The transverse-field Ising model on a ring of 13 with third-neighbour bonds, at Γ = 4

With Pauli matrices on 13 sites, H = C − Γ Σ Xᵢ and C = Σ J ZᵢZⱼ over 26 bonds:
J = 2 on 1–4, 1–11, 2–5, 2–12, 3–6, 3–13, 4–7, 5–8, 6–9, 7–10, 8–11, 9–12, 10–13
J = −1 on 1–2, 1–13, 2–3, 3–4, 4–5, 5–6, 6–7, 7–8, 8–9, 9–10, 10–11, 11–12, 12–13
Bound the lowest energy E₀.

Bounds are rounded outwards (lower ones down, upper ones up), and the values g(b) are rounded down before they are summed. Errors come from the printed bounds.

C is least, −27, in 26 configurations, such as {1,2,3,7,8,9} down, which frustrates 1–13, 3–4, 6–7, 9–10, 10–13. So −27 − 13×4 = −79 ≤ E₀ ≤ −52, the energy with every X = 1. Give each site half of its bonds' energy, of size at most ½Σ|J|. Xᵢ anticommutes with that, so E₀ ≥ −13×√(4² + 3²) ≥ −65.000.

No off-diagonal element is positive, so E₀ ≥ min Hψ/ψ over configurations, for any ψ > 0 (Barta). Take ψ = r^(C/2) with r = 0.884. If flipping site i raises C by 2bᵢ, then Hψ/ψ = Σ g(bᵢ) with g(b) = −b/2 − 4×0.884ᵇ, which is at least −4.909 at b = 6, −4.443 at 4, −4.126 at 2, −4 at 0, −4.119 at −2, −4.551 at −4, −5.382 at −6. The worst configuration at each value of C:
C | configurations | down spins of the worst | Hψ/ψ
−27 | 26 | {1,2,3,7,8,9} | 5g(6) + 6g(4) + 2g(0) ≥ −59.203
−19 | 156 | {1,2,3,8,9} | 5g(6) + 4g(4) + 2g(0) + 2g(−4) ≥ −59.419
−15 | 182 | {1,2,3,7,8,10} | 2g(6) + 6g(4) + g(2) + 2g(0) + g(−2) + g(−6) ≥ −58.103
−11 | 546 | {1,2,7,8} | 3g(6) + 4g(4) + 2g(2) + 4g(−4) ≥ −58.955
−7 | 1430 | {1,2,3,6,8,9} | 3g(6) + 3g(4) + 4g(0) + g(−4) + 2g(−6) ≥ −59.371
−3 | 1300 | {1,2,8} | 2g(6) + 2g(4) + 3g(2) + 2g(−2) + 4g(−4) ≥ −57.524
1 | 1742 | {1,2,4,7,8} | g(6) + 3g(4) + 2g(2) + 2g(0) + 3g(−4) + 2g(−6) ≥ −58.907
5 | 1326 | {1,2,4,7,9,10} | g(6) + 2g(4) + 6g(0) + 4g(−6) ≥ −59.323
9 | 650 | {1,2,4,5,7,8} | g(6) + 2g(2) + 4g(0) + 4g(−4) + 2g(−6) ≥ −58.129
13 | 600 | {1,2,4,7,8,11} | 2g(4) + 4g(0) + 4g(−4) + 3g(−6) ≥ −59.236
17 | 156 | {1,3,4,6,9,11} | 6g(0) + 2g(−2) + 5g(−6) ≥ −59.148
21 | 78 | {1,2,5,8,11} | 4g(0) + 6g(−4) + 3g(−6) ≥ −59.452
So Barta's bound is E₀ ≥ −59.452.

The eigenvector certifies −56.57498 ≤ E₀ ≤ −56.57497. It has mean X ≈ 0.89, and weight ≈ 0.097 on the 26 minima of C. Optimized Barta and Rayleigh bounds, with sizes counted after symmetry, and errors from that upper end relative to the 4.57497 that it gains below −52:
  log ψ ∝ C (1 parameter): −59.420 (62%) and −56.354 (4.8%)
  a weight per bond (2 parameters): −59.379 (61%) and −56.355 (4.8%)
  + ZᵢZⱼ at distance 2 (5 parameters): −57.190 (13%) and −56.5698 (0.11%)
  + all ZᵢZⱼ (6 parameters): −57.112 (12%) and −56.5703 (0.10%)
  + any function of each bᵢ (9 parameters): −56.898 (7.1%) and −56.5729 (0.045%)
Minimizing ⟨H⟩ subject only to ⟨O†O⟩ ≥ 0 needs no enumeration. It gives −57.009 (9.5%; 19 moments) with O spanned by 1 and single Paulis, −57.009 (9.5%; 44 moments) with bond ZZ too and −56.613 (0.83%; 300 moments, 0.8 s) with all bond strings.

The two simple lower bounds at other fields, each retuned, with wC shared out among the sites and the rest bounded by C's minimum:
Γ | w | anticommutation ≥ | r | Barta ≥ | E₀ ≤
0.25 | 0.1 | −29.38 | 0.57 | −27.71 | −27.58
1 | 0.3 | −36.39 | 0.717 | −31.27 | −30.42
3 | 0.95 | −55.15 | 0.8531 | −48.47 | −45.63
10 | 1 | −135.73 | 0.9507 | −133.08 | −131.64